# Anderson's bound from overlapping clusters, with boundary terms: two C–H σ bonds and one empty orbital of methyllithium with its C–H3, C–H4 and C–H5 bonds stretched to 1.25 Å

Methyllithium (CH₃Li, SMILES [Li]C), with its C–H3, C–H4 and C–H5 bonds stretched from 1.09 to 1.25 Å. We keep 4 electrons in 5 atom-centred combinations of RHF/def2-SVP orbitals, and freeze the other 8. They are 1 = sp(C→H3), 2 = s(H3), 3 = sp(C→H4), 4 = s(H4), 5 = p(Li). Only the Coulomb integrals (pp|qq) and the larger exchange integrals (pq|pq) are kept, and the mean field of the others is included in h. Off-diagonal elements of h that are smaller than 30 millihartree are dropped.

H = Σ h_pq E_pq + ½ Σ (pq|rs) (E_pq E_rs − δ_qr E_ps), where E_pq = a†_p↑ a_q↑ + a†_p↓ a_q↓. It is defined by these rounded integrals, in units of 10 millihartree, with h_pq = h_qp and (pq|rs) = (qp|rs) = (rs|pq). Any others are zero.
h11 = −174, h22 = −139, h33 = −174, h44 = −139, h55 = −62, h12 = −32, h13 = −5, h14 = −5, h15 = 4, h23 = −5, h24 = −4, h34 = −32, h35 = −4
(11|11) = 76, (11|22) = 46, (11|33) = 62, (11|44) = 35, (11|55) = 20, (22|22) = 77, (22|33) = 35, (22|44) = 24, (22|55) = 17, (33|33) = 76, (33|44) = 46, (33|55) = 20, (44|44) = 77, (44|55) = 17, (55|55) = 26
(13|13) = 6

Proved bounds are rounded outwards, and the gaps between them come from the printed numbers. Means, estimates and other approximate numbers below are rounded one at a time, so a list of them can miss its exact total in the last digit, and one that shows as zero may just be small. The bounds and gains that are used to compare choices come from unrounded coefficients, so a proof with rounded ones can differ from them. Choices that are combined are tuned again together, so their gains do not simply add.

The aim is to bound the lowest energy E of 4 electrons from below. If H is a sum of terms H_c on small clusters, and each has the lowest level e_c, then every H_c − e_c is a sum of squares, and E ≥ Σ e_c. Let z1 = E_11 − 1 be the excess of electrons in orbital 1, S1 its spin, T12 = E_12 + E_21 a hop and P12 = (E_12² + E_21²)/2 a pair hop, and so on.

## A trial state

For an upper bound use a Gutzwiller state ψ. Start from the determinant with these molecular orbitals, given as unnormalized combinations of orbitals 1 to 5:
two electrons in each of (9, 10, 0, 0, −1) and (0, 0, 9, 10, 1)
Expand it in occupations of the original orbitals, and multiply each term by g_p for every doubly occupied p, with g = (0.9, 0.7, 0.9, 0.7, 0.8).
Summing exactly over its determinants gives ⟨z⟩ ≈ (0.01, −0.02, 0.01, −0.02, −0.97) and E ≤ −482.93.

## Making H short-ranged

Choose a few clusters so that every hop and exchange integral lies in one, preferring those whose couplings are strong and share an orbital: A = {1, 2, 3, 4} and B = {1, 2, 3, 5}. We allow at most three clusters of four orbitals, and stop sooner if an extra one would add little in that respect.
In terms of the z, H has the constant −369, the linear terms 24 z1 + 21.5 z2 + 24 z3 + 21.5 z4 + 25 z5, and the repulsion ½ Σ J_pq z_p z_q, with J_pq = (pp|qq) − ½ (pq|pq) for p ≠ q and J_pp = (pp|pp). An exchange integral also contributes (pq|pq)(P_pq − 2 S_p·S_q). The repulsion reaches beyond the clusters, so split it into a part that fits inside them and a long-ranged part W(z) that is a sum of squares when the charges add up to zero. The more is kept inside, the less is lost with W. Tuned numerically for clusters that share each term equally, and rounded, the part inside is
27.8 z1² + 35 z2² + 0.8 z3² + 34.5 z5² + 32.3 z1 z2 + 11.7 z1 z3 − 13.7 z1 z4 + 31.3 z1 z5 − 5.6 z2 z3 − 18 z2 z4 + 35 z2 z5 − 29.6 z3 z4 + 4.4 z3 z5
Exact elimination shows that the rest, W, is nonnegative for charges that add up to zero. So W(z − m) ≥ 0 for m = (0, 0, 0, 0, −1), which is near ⟨z⟩ and has the same sum as z. Dropping that square leaves W(z) − W(z − m), which has at most a constant and terms that are linear in z. Since Σ z = −1, we can also take a tuned chemical potential μ = −1.3 from every linear term and put it in the constant, which matters because the number of electrons in a cluster is not fixed. Then
H ≥ −346.2 + 36.6 z1 + 40.8 z2 + 9.7 z3 + 5.8 z4 + 69.3 z5 + 27.8 z1² + 35 z2² + 0.8 z3² + 34.5 z5² + 32.3 z1 z2 + 11.7 z1 z3 − 13.7 z1 z4 + 31.3 z1 z5 − 5.6 z2 z3 − 18 z2 z4 + 35 z2 z5 − 29.6 z3 z4 + 4.4 z3 z5 − 32 T12 − 5 T13 − 12 S1·S3 + 6 P13 − 5 T14 + 4 T15 − 5 T23 − 4 T24 − 32 T34 − 4 T35

## Equal shares

Divide each term about equally among the clusters that contain it:
HA = 18.3 z1 + 20.4 z2 + 4.8 z3 + 5.8 z4 + 13.9 z1² + 17.5 z2² + 0.4 z3² + 16.1 z1 z2 − 16 T12 + 5.8 z1 z3 − 2.5 T13 − 6 S1·S3 + 3 P13 − 13.7 z1 z4 − 5 T14 − 2.8 z2 z3 − 2.5 T23 − 18 z2 z4 − 4 T24 − 29.6 z3 z4 − 32 T34
HB = 18.3 z1 + 20.4 z2 + 4.9 z3 + 69.3 z5 + 13.9 z1² + 17.5 z2² + 0.4 z3² + 34.5 z5² + 16.2 z1 z2 − 16 T12 + 5.9 z1 z3 − 2.5 T13 − 6 S1·S3 + 3 P13 + 31.3 z1 z5 + 4 T15 − 2.8 z2 z3 − 2.5 T23 + 35 z2 z5 + 4.4 z3 z5 − 4 T35

| cluster | lowest level, rounded down, with its three best numbers of electrons |
| --- | --- |
| A | −76.27 with 1 (doublet); −76.29 with 2 (singlet); −76.34 with 4 (singlet) |
| B | −61.64 with 2 (singlet); −61.57 with 3 (doublet); −61.54 with 4 (singlet) |

So E ≥ −346.2 − 76.34 − 61.64 = −484.18.

## Where the clusters disagree

The bound can be low because we dropped a square, or because the separate ground states of the clusters fail to fit together into one state of all the electrons. To fit, they must at least agree about the orbitals that they share. We compare seven types of operator on those orbitals: charges, squared charges, products of charges, hops, spin couplings, pair hops and hops times charges, by which we mean (z_p + z_q) T_pq. Here are the means in those ground states, for up to three operators of each type, on which they differ most.

| operator | in each cluster | in ψ |
| --- | --- | --- |
| z1 | 0.03 in A, 0.13 in B | 0.01 |
| z2 | −0.04 in A, −0.15 in B | −0.02 |
| z3 | 0.02 in A, −0.99 in B | 0.01 |
| z3² | 0.39 in A, 0.99 in B | 0.39 |
| z1 z3 | −0.01 in A, −0.13 in B | 0.00 |
| T13 | −0.09 in A, 0.22 in B | 0.01 |
| (z1 + z3) T13 | 0.02 in A, −0.12 in B | 0.00 |
| z2 z3 | 0.01 in A, 0.14 in B | 0.00 |
| T23 | −0.11 in A, 0.19 in B | 0.01 |
| (z2 + z3) T23 | 0.01 in A, −0.11 in B | 0.00 |

Adding x times an operator to one cluster and taking it from another leaves the sum unchanged. To first order it raises the bound by x times the difference of the means, so it should be added where its mean is larger. But that holds only until another level of a cluster becomes its lowest, which can be almost at once, as tuning μ tends to leave two levels nearly tied. So the means are only a guide. Even operators that aren't in H can be moved.

Here is the bound when some types of operator may be moved in the best way, with μ and the split of the repulsion tuned again each time (computed, not proved). With exactly equal shares it is about −484.06, and all the types together would give about −483.27. To find which of them matter, add them one at a time, best first. Stop at four, or once all the rest would gain less than 1 millihartree or 8% of the remaining gap to the upper bound. Besides rounding, two things can make a proof fall short of these bounds: its tuning favours small coefficients, and leaves W a safety margin.

Alone: charges, −483.81; squared charges, −484.05; products of charges, −483.89; hops, −483.55; spin couplings, −484.02; pair hops, −484.01; hops times charges, −484.05. Take the hops.

Adding next: charges, −483.32; squared charges, −483.52; products of charges, −483.37; spin couplings, −483.53; pair hops, −483.54; hops times charges, −483.51. Take the charges.

## A second bound

Tuned again for that choice, and rounded, the part inside is
13.2 z1² + 29.3 z2² + 0.4 z3² + 16.7 z4² + 17.8 z5² + 12.1 z1 z2 − 3.3 z1 z3 − 11.6 z1 z4 − 11.7 z2 z3 − 6.9 z2 z4 + 12.7 z2 z5 − 13.3 z3 z4 − 12.7 z3 z5
Exact elimination shows that the new W is also nonnegative for charges that add up to zero. With the same m, and μ = −12.8,
H ≥ −351.4 + 16.8 z1 + 30 z2 + 4.1 z3 + 17.3 z4 + 47.4 z5 + 13.2 z1² + 29.3 z2² + 0.4 z3² + 16.7 z4² + 17.8 z5² + 12.1 z1 z2 − 3.3 z1 z3 − 11.6 z1 z4 − 11.7 z2 z3 − 6.9 z2 z4 + 12.7 z2 z5 − 13.3 z3 z4 − 12.7 z3 z5 − 32 T12 − 5 T13 − 12 S1·S3 + 6 P13 − 5 T14 + 4 T15 − 5 T23 − 4 T24 − 32 T34 − 4 T35

Letting the hops and charges move, and rounding, gives
HA = 10.6 z1 + 11.4 z2 + 16.2 z3 + 17.3 z4 + 6.6 z1² + 14.7 z2² + 0.2 z3² + 16.7 z4² + 6 z1 z2 − 16 T12 − 1.6 z1 z3 − 4.4 T13 − 6 S1·S3 + 3 P13 − 11.6 z1 z4 − 5 T14 − 5.8 z2 z3 − 5 T23 − 6.9 z2 z4 − 4 T24 − 13.3 z3 z4 − 32 T34
HB = 6.2 z1 + 18.6 z2 − 12.1 z3 + 47.4 z5 + 6.6 z1² + 14.6 z2² + 0.2 z3² + 17.8 z5² + 6.1 z1 z2 − 16 T12 − 1.7 z1 z3 − 0.6 T13 − 6 S1·S3 + 3 P13 + 4 T15 − 5.9 z2 z3 + 12.7 z2 z5 − 12.7 z3 z5 − 4 T35

| cluster | lowest level, rounded down, with its three best numbers of electrons |
| --- | --- |
| A | −76.13 with 2 (singlet); −76.14 with 3 (doublet); −76.12 with 4 (singlet) |
| B | −55.9 with 2 (singlet); −55.89 with 3 (doublet); −55.95 with 4 (singlet) |

So E ≥ −351.4 − 76.14 − 55.95 = −483.49.

The lower bound is at most 0.56 below the upper bound. Evaluating each nonnegative part in ψ shows where that slack lies.

| part | slack |
| --- | --- |
| the dropped square W(z − m) | 0.08 |
| cluster A, above its lowest level | 0.23 |
| cluster B, above its lowest level | 0.25 |

## Result

So −483.49 ≤ E ≤ −482.93 is proved for this Hamiltonian. The window is 0.56 wide (about 5.6 millihartree). Diagonalizing in floating point gives E ≈ −483.27, which isn't part of the proof.

# The same method for two C–H σ bonds and one empty orbital of methyllithium with its C–H3, C–H4 and C–H5 bonds stretched to 1.45 Å

Methyllithium (CH₃Li, SMILES [Li]C), with its C–H3, C–H4 and C–H5 bonds stretched from 1.09 to 1.45 Å. We keep 4 electrons in 5 atom-centred combinations of RHF/def2-SVP orbitals, and freeze the other 8. They are 1 = sp(C→H3), 2 = s(H3), 3 = sp(C→H4), 4 = s(H4), 5 = p(Li). Only the Coulomb integrals (pp|qq) and the larger exchange integrals (pq|pq) are kept, and the mean field of the others is included in h. Off-diagonal elements of h that are smaller than 30 millihartree are dropped.

H = Σ h_pq E_pq + ½ Σ (pq|rs) (E_pq E_rs − δ_qr E_ps), where E_pq = a†_p↑ a_q↑ + a†_p↓ a_q↓. It is defined by these rounded integrals, in units of 10 millihartree, with h_pq = h_qp and (pq|rs) = (qp|rs) = (rs|pq). Any others are zero.
h11 = −163, h22 = −132, h33 = −163, h44 = −132, h55 = −61, h12 = −23, h13 = −5, h14 = −4, h15 = 4, h23 = −4, h34 = −23, h35 = −4
(11|11) = 72, (11|22) = 41, (11|33) = 59, (11|44) = 32, (11|55) = 20, (22|22) = 73, (22|33) = 32, (22|44) = 22, (22|55) = 17, (33|33) = 72, (33|44) = 41, (33|55) = 20, (44|44) = 73, (44|55) = 17, (55|55) = 26
(13|13) = 6

The aim is to bound the lowest energy E of 4 electrons from below.

## A trial state

For an upper bound use a Gutzwiller state ψ. Start from the determinant with these molecular orbitals, given as unnormalized combinations of orbitals 1 to 5:
two electrons in each of (15, 20, 1, 0, −2) and (1, 0, 15, 20, 2)
Expand it in occupations of the original orbitals, and multiply each term by g_p for every doubly occupied p, with g = (0.95, 0.55, 0.95, 0.55, 0.8).
Summing exactly over its determinants gives ⟨z⟩ ≈ (−0.02, 0.00, −0.02, 0.00, −0.96) and E ≤ −432.99.

## Making H short-ranged

Choose a few clusters so that every hop and exchange integral lies in one, preferring those whose couplings are strong and share an orbital: A = {1, 2, 3, 4} and B = {1, 2, 3, 5}. We allow at most three clusters of four orbitals, and stop sooner if an extra one would add little in that respect.
In terms of the z, H has the constant −353, the linear terms 22 z1 + 16.5 z2 + 22 z3 + 16.5 z4 + 26 z5, and the repulsion ½ Σ J_pq z_p z_q, with J_pq = (pp|qq) − ½ (pq|pq) for p ≠ q and J_pp = (pp|pp). An exchange integral also contributes (pq|pq)(P_pq − 2 S_p·S_q). The repulsion reaches beyond the clusters, so split it into a part that fits inside them and a long-ranged part W(z) that is a sum of squares when the charges add up to zero. Tuned numerically for clusters that share each term equally, and rounded, the part inside is
28.5 z1² + 35.7 z2² + z3² + 2.8 z4² + 29.6 z5² + 32.8 z1 z2 + 13.6 z1 z3 − 9.2 z1 z4 + 29.2 z1 z5 − 3.7 z2 z3 − 12.4 z2 z4 + 32.9 z2 z5 − 27.6 z3 z4 + 1.7 z3 z5
Exact elimination shows that the rest, W, is nonnegative for charges that add up to zero. So W(z − m) ≥ 0 for m = (0, 0, 0, 0, −1), which is near ⟨z⟩ and has the same sum as z. Dropping that square leaves W(z) − W(z − m), which has at most a constant and terms that are linear in z. Since Σ z = −1, we can also take a tuned chemical potential μ = −1.5 from every linear term and put it in the constant, which matters because the number of electrons in a cluster is not fixed. Then
H ≥ −334.9 + 32.7 z1 + 33.9 z2 + 5.2 z3 + z4 + 60.7 z5 + 28.5 z1² + 35.7 z2² + z3² + 2.8 z4² + 29.6 z5² + 32.8 z1 z2 + 13.6 z1 z3 − 9.2 z1 z4 + 29.2 z1 z5 − 3.7 z2 z3 − 12.4 z2 z4 + 32.9 z2 z5 − 27.6 z3 z4 + 1.7 z3 z5 − 23 T12 − 5 T13 − 12 S1·S3 + 6 P13 − 4 T14 + 4 T15 − 4 T23 − 23 T34 − 4 T35

## Equal shares

Divide each term about equally among the clusters that contain it:
HA = 16.4 z1 + 16.9 z2 + 2.6 z3 + z4 + 14.3 z1² + 17.9 z2² + 0.5 z3² + 2.8 z4² + 16.4 z1 z2 − 11.5 T12 + 6.8 z1 z3 − 2.5 T13 − 6 S1·S3 + 3 P13 − 9.2 z1 z4 − 4 T14 − 1.9 z2 z3 − 2 T23 − 12.4 z2 z4 − 27.6 z3 z4 − 23 T34
HB = 16.3 z1 + 17 z2 + 2.6 z3 + 60.7 z5 + 14.2 z1² + 17.8 z2² + 0.5 z3² + 29.6 z5² + 16.4 z1 z2 − 11.5 T12 + 6.8 z1 z3 − 2.5 T13 − 6 S1·S3 + 3 P13 + 29.2 z1 z5 + 4 T15 − 1.8 z2 z3 − 2 T23 + 32.9 z2 z5 + 1.7 z3 z5 − 4 T35

| cluster | lowest level, rounded down, with its three best numbers of electrons |
| --- | --- |
| A | −49.77 with 1 (doublet); −49.77 with 2 (singlet); −49.85 with 4 (singlet) |
| B | −49.24 with 2 (singlet); −49.21 with 3 (doublet); −49.19 with 4 (singlet) |

So E ≥ −334.9 − 49.85 − 49.24 = −433.99.

## Where the clusters disagree

The bound can be low because we dropped a square, or because the separate ground states of the clusters fail to fit together into one state of all the electrons. Here are the means in those ground states, for up to three operators of each type, on which they differ most.

| operator | in each cluster | in ψ |
| --- | --- | --- |
| z1 | 0.01 in A, 0.12 in B | −0.02 |
| z2 | 0.00 in A, −0.14 in B | 0.00 |
| z3 | −0.02 in A, −0.99 in B | −0.02 |
| z1² | 0.34 in A, 0.36 in B | 0.35 |
| z2² | 0.34 in A, 0.36 in B | 0.34 |
| z3² | 0.34 in A, 0.99 in B | 0.35 |
| z1 z3 | −0.02 in A, −0.12 in B | 0.00 |
| T13 | 0.10 in A, 0.21 in B | 0.15 |
| (z1 + z3) T13 | 0.03 in A, −0.12 in B | −0.01 |
| z2 z3 | 0.01 in A, 0.13 in B | 0.00 |
| T23 | −0.05 in A, 0.18 in B | 0.02 |
| (z2 + z3) T23 | 0.01 in A, −0.11 in B | 0.01 |

Here is the bound when some types of operator may be moved in the best way, with μ and the split of the repulsion tuned again each time (computed, not proved). With exactly equal shares it is about −433.89, and all the types together would give about −433.48.

Alone: charges, −433.66; squared charges, −433.87; products of charges, −433.72; hops, −433.75; spin couplings, −433.79; pair hops, −433.80; hops times charges, −433.83. Take the charges.

Adding next: squared charges, −433.65; products of charges, −433.62; hops, −433.54; spin couplings, −433.60; pair hops, −433.61; hops times charges, −433.64. Take the hops.

## A second bound

Tuned again for that choice, and rounded, the part inside is
13.1 z1² + 28.6 z2² + 0.5 z3² + 15.9 z4² + 16.4 z5² + 10.3 z1 z2 − 2.3 z1 z3 − 11.4 z1 z4 + 0.6 z1 z5 − 11.3 z2 z3 − 6.4 z2 z4 + 12.7 z2 z5 − 14.9 z3 z4 − 11.9 z3 z5
Exact elimination shows that the new W is also nonnegative for charges that add up to zero. With the same m, and μ = −10.3,
H ≥ −339.3 + 12.9 z1 + 22.5 z2 + 0.4 z3 + 9.8 z4 + 43.1 z5 + 13.1 z1² + 28.6 z2² + 0.5 z3² + 15.9 z4² + 16.4 z5² + 10.3 z1 z2 − 2.3 z1 z3 − 11.4 z1 z4 + 0.6 z1 z5 − 11.3 z2 z3 − 6.4 z2 z4 + 12.7 z2 z5 − 14.9 z3 z4 − 11.9 z3 z5 − 23 T12 − 5 T13 − 12 S1·S3 + 6 P13 − 4 T14 + 4 T15 − 4 T23 − 23 T34 − 4 T35

Letting the charges and hops move, and rounding, gives
HA = 10.3 z1 + 9.8 z2 + 11.5 z3 + 9.8 z4 + 6.5 z1² + 14.3 z2² + 0.3 z3² + 15.9 z4² + 5.2 z1 z2 − 11.7 T12 − 1.1 z1 z3 − 3.3 T13 − 6 S1·S3 + 3 P13 − 11.4 z1 z4 − 4 T14 − 5.7 z2 z3 − 4 T23 − 6.4 z2 z4 − 14.9 z3 z4 − 23 T34
HB = 2.6 z1 + 12.7 z2 − 11.1 z3 + 43.1 z5 + 6.6 z1² + 14.3 z2² + 0.2 z3² + 16.4 z5² + 5.1 z1 z2 − 11.3 T12 − 1.2 z1 z3 − 1.7 T13 − 6 S1·S3 + 3 P13 + 0.6 z1 z5 + 4 T15 − 5.6 z2 z3 + 12.7 z2 z5 − 11.9 z3 z5 − 4 T35

| cluster | lowest level, rounded down, with its three best numbers of electrons |
| --- | --- |
| A | −50.39 with 2 (singlet); −50.41 with 3 (doublet); −50.42 with 4 (singlet) |
| B | −43.95 with 2 (singlet); −43.95 with 3 (doublet); −44.03 with 4 (singlet) |

So E ≥ −339.3 − 50.42 − 44.03 = −433.75.

The lower bound is at most 0.76 below the upper bound.

| part | slack |
| --- | --- |
| the dropped square W(z − m) | 0.11 |
| cluster A, above its lowest level | 0.26 |
| cluster B, above its lowest level | 0.39 |

## Result

So −433.75 ≤ E ≤ −432.99 is proved for this Hamiltonian. The window is 0.76 wide (about 7.6 millihartree). Diagonalizing in floating point gives E ≈ −433.47, which isn't part of the proof.

# The same method for two C–H σ bonds and one empty orbital of methyllithium with its C–H3, C–H4 and C–H5 bonds stretched to 2.40 Å

Methyllithium (CH₃Li, SMILES [Li]C), with its C–H3, C–H4 and C–H5 bonds stretched from 1.09 to 2.40 Å. We keep 4 electrons in 5 atom-centred combinations of RHF/def2-SVP orbitals, and freeze the other 8. They are 1 = p(C→H3), 2 = s(H3), 3 = p(C→H4), 4 = s(H4), 5 = pz(Li). Only the Coulomb integrals (pp|qq) and the larger exchange integrals (pq|pq) are kept, and the mean field of the others is included in h. Off-diagonal elements of h that are smaller than 30 millihartree are dropped.

H = Σ h_pq E_pq + ½ Σ (pq|rs) (E_pq E_rs − δ_qr E_ps), where E_pq = a†_p↑ a_q↑ + a†_p↓ a_q↓. It is defined by these rounded integrals, in units of 10 millihartree, with h_pq = h_qp and (pq|rs) = (qp|rs) = (rs|pq). Any others are zero.
h11 = −130, h22 = −106, h33 = −130, h44 = −106, h55 = −58, h12 = −7, h15 = 4, h34 = −7, h35 = −4
(11|11) = 60, (11|22) = 26, (11|33) = 52, (11|44) = 21, (11|55) = 20, (22|22) = 62, (22|33) = 21, (22|44) = 14, (22|55) = 15, (33|33) = 60, (33|44) = 26, (33|55) = 20, (44|44) = 62, (44|55) = 15, (55|55) = 26
(13|13) = 4

The aim is to bound the lowest energy E of 4 electrons from below.

## A trial state

For an upper bound use a Gutzwiller state ψ. Start from the determinant with these molecular orbitals, given as unnormalized combinations of orbitals 1 to 5:
two electrons in each of (7, 20, 0, 0, −1) and (0, 0, 7, 20, 1)
Expand it in occupations of the original orbitals, and multiply each term by g_p for every doubly occupied p, with g = (0.8, 0.15, 0.8, 0.15, 0.8).
Summing exactly over its determinants gives ⟨z⟩ ≈ (−0.06, 0.04, −0.06, 0.04, −0.96) and E ≤ −325.43.

## Making H short-ranged

Choose a few clusters so that every hop and exchange integral lies in one, preferring those whose couplings are strong and share an orbital: A = {1, 2, 3, 5} and B = {1, 3, 4, 5}. We allow at most three clusters of four orbitals, and stop sooner if an extra one would add little in that respect.
In terms of the z, H has the constant −302, the linear terms 17 z1 + z2 + 17 z3 + z4 + 25 z5, and the repulsion ½ Σ J_pq z_p z_q, with J_pq = (pp|qq) − ½ (pq|pq) for p ≠ q and J_pp = (pp|pp). An exchange integral also contributes (pq|pq)(P_pq − 2 S_p·S_q). The repulsion reaches beyond the clusters, so split it into a part that fits inside them and a long-ranged part W(z) that is a sum of squares when the charges add up to zero. Tuned numerically for clusters that share each term equally, and rounded, the part inside is
1.7 z1² + 23.1 z2² + 1.7 z3² + 23.1 z4² + 10 z5² − 10.1 z1 z2 − 4.5 z1 z3 − 13.2 z1 z4 − 10.7 z1 z5 − 13.2 z2 z3 + 4.7 z2 z5 − 10.1 z3 z4 − 10.7 z3 z5 + 4.7 z4 z5
Exact elimination shows that the rest, W, is nonnegative for charges that add up to zero. So W(z − m) ≥ 0 for m = (−0.1, 0.1, −0.1, 0.1, −1), which is near ⟨z⟩ and has the same sum as z. Dropping that square leaves W(z) − W(z − m), which has at most a constant and terms that are linear in z. Since Σ z = −1, we can also take a tuned chemical potential μ = −10.5 from every linear term and put it in the constant, which matters because the number of electrons in a cluster is not fixed. Then
H ≥ −298.583 − 7.28 z1 − 2.85 z2 − 7.28 z3 − 2.85 z4 + 25.42 z5 + 1.7 z1² + 23.1 z2² + 1.7 z3² + 23.1 z4² + 10 z5² − 10.1 z1 z2 − 4.5 z1 z3 − 13.2 z1 z4 − 10.7 z1 z5 − 13.2 z2 z3 + 4.7 z2 z5 − 10.1 z3 z4 − 10.7 z3 z5 + 4.7 z4 z5 − 7 T12 − 8 S1·S3 + 4 P13 + 4 T15 − 7 T34 − 4 T35

## Equal shares

Divide each term about equally among the clusters that contain it:
HA = −3.6 z1 − 2.85 z2 − 3.6 z3 + 12.7 z5 + 0.8 z1² + 23.1 z2² + 0.8 z3² + 5 z5² − 10.1 z1 z2 − 7 T12 − 2.3 z1 z3 − 4 S1·S3 + 2 P13 − 5.3 z1 z5 + 2 T15 − 13.2 z2 z3 + 4.7 z2 z5 − 5.3 z3 z5 − 2 T35
HB = −3.68 z1 − 3.68 z3 − 2.85 z4 + 12.72 z5 + 0.9 z1² + 0.9 z3² + 23.1 z4² + 5 z5² − 2.2 z1 z3 − 4 S1·S3 + 2 P13 − 13.2 z1 z4 − 5.4 z1 z5 + 2 T15 − 10.1 z3 z4 − 7 T34 − 5.4 z3 z5 − 2 T35 + 4.7 z4 z5

| cluster | lowest level, rounded down, with its three best numbers of electrons |
| --- | --- |
| A | −13.97 with 1 (doublet); −13.89 with 2 (singlet); −14 with 6 (singlet) |
| B | −13.74 with 1 (doublet); −13.82 with 2 (singlet); −13.87 with 3 (doublet) |

So E ≥ −298.583 − 14 − 13.87 = −326.453.

## Where the clusters disagree

The bound can be low because we dropped a square, or because the separate ground states of the clusters fail to fit together into one state of all the electrons. Here are the means in those ground states, for up to three operators of each type, on which they differ most.

| operator | in each cluster | in ψ |
| --- | --- | --- |
| z1 | 0.92 in A, −0.02 in B | −0.06 |
| z3 | 0.98 in A, −0.06 in B | −0.06 |
| z5 | −0.79 in A, −0.96 in B | −0.96 |
| z1² | 0.92 in A, 0.02 in B | 0.13 |
| z3² | 0.98 in A, 0.13 in B | 0.13 |
| z5² | 0.80 in A, 0.96 in B | 0.96 |
| z1 z3 | 0.91 in A, 0.00 in B | 0.00 |
| T13 | 0.07 in A, 0.00 in B | 0.02 |
| S1·S3 | 0.00 in A, 0.14 in B | 0.00 |
| (z1 + z3) T13 | 0.07 in A, −0.02 in B | −0.02 |
| z1 z5 | −0.79 in A, 0.00 in B | 0.04 |
| T15 | −0.73 in A, −0.29 in B | −0.27 |
| S1·S5 | −0.06 in A, 0.00 in B | 0.00 |
| P15 | 0.04 in A, 0.00 in B | 0.00 |
| (z1 + z5) T15 | −0.03 in A, 0.29 in B | 0.24 |
| z3 z5 | −0.79 in A, 0.05 in B | 0.04 |
| T35 | 0.34 in A, 0.23 in B | 0.27 |
| (z3 + z5) T35 | 0.03 in A, −0.21 in B | −0.24 |

Here is the bound when some types of operator may be moved in the best way, with μ and the split of the repulsion tuned again each time (computed, not proved). With exactly equal shares it is about −326.29, and all the types together would give about −326.16.

Alone: charges, −326.27; squared charges, −326.21; products of charges, −326.28; hops, −326.28; spin couplings, −326.29; pair hops, −326.29; hops times charges, −326.27. Take the squared charges.

## A second bound

Tuned again for that choice, and rounded, the part inside is
2.3 z1² + 24 z2² + 2.3 z3² + 24 z4² + 11.1 z5² − 8.7 z1 z2 − 5.4 z1 z3 − 13.7 z1 z4 − 9.6 z1 z5 − 13.7 z2 z3 + 6.1 z2 z5 − 8.7 z3 z4 − 9.6 z3 z5 + 6.1 z4 z5
Exact elimination shows that the new W is also nonnegative for charges that add up to zero. With the same m, and μ = −9.6,
H ≥ −298.44 − 7.14 z1 − 2.44 z2 − 7.14 z3 − 2.44 z4 + 26.66 z5 + 2.3 z1² + 24 z2² + 2.3 z3² + 24 z4² + 11.1 z5² − 8.7 z1 z2 − 5.4 z1 z3 − 13.7 z1 z4 − 9.6 z1 z5 − 13.7 z2 z3 + 6.1 z2 z5 − 8.7 z3 z4 − 9.6 z3 z5 + 6.1 z4 z5 − 7 T12 − 8 S1·S3 + 4 P13 + 4 T15 − 7 T34 − 4 T35

Letting the squared charges move, and rounding, gives
HA = −3.6 z1 − 2.44 z2 − 3.6 z3 + 13.3 z5 + 2 z1² + 24 z2² + 0.3 z3² + 5.5 z5² − 8.7 z1 z2 − 7 T12 − 2.7 z1 z3 − 4 S1·S3 + 2 P13 − 4.8 z1 z5 + 2 T15 − 13.7 z2 z3 + 6.1 z2 z5 − 4.8 z3 z5 − 2 T35
HB = −3.54 z1 − 3.54 z3 − 2.44 z4 + 13.36 z5 + 0.3 z1² + 2 z3² + 24 z4² + 5.6 z5² − 2.7 z1 z3 − 4 S1·S3 + 2 P13 − 13.7 z1 z4 − 4.8 z1 z5 + 2 T15 − 8.7 z3 z4 − 7 T34 − 4.8 z3 z5 − 2 T35 + 6.1 z4 z5

| cluster | lowest level, rounded down, with its three best numbers of electrons |
| --- | --- |
| A | −13.9 with 2 (singlet); −13.9 with 3 (doublet); −13.89 with 4 (singlet) |
| B | −13.92 with 2 (singlet); −13.87 with 3 (doublet); −13.81 with 4 (singlet) |

So E ≥ −298.44 − 13.9 − 13.92 = −326.26.

The lower bound is at most 0.83 below the upper bound.

| part | slack |
| --- | --- |
| the dropped square W(z − m) | 0.00 |
| cluster A, above its lowest level | 0.39 |
| cluster B, above its lowest level | 0.44 |

## Result

So −326.26 ≤ E ≤ −325.43 is proved for this Hamiltonian. The window is 0.83 wide (about 8.3 millihartree). Diagonalizing in floating point gives E ≈ −326.16, which isn't part of the proof.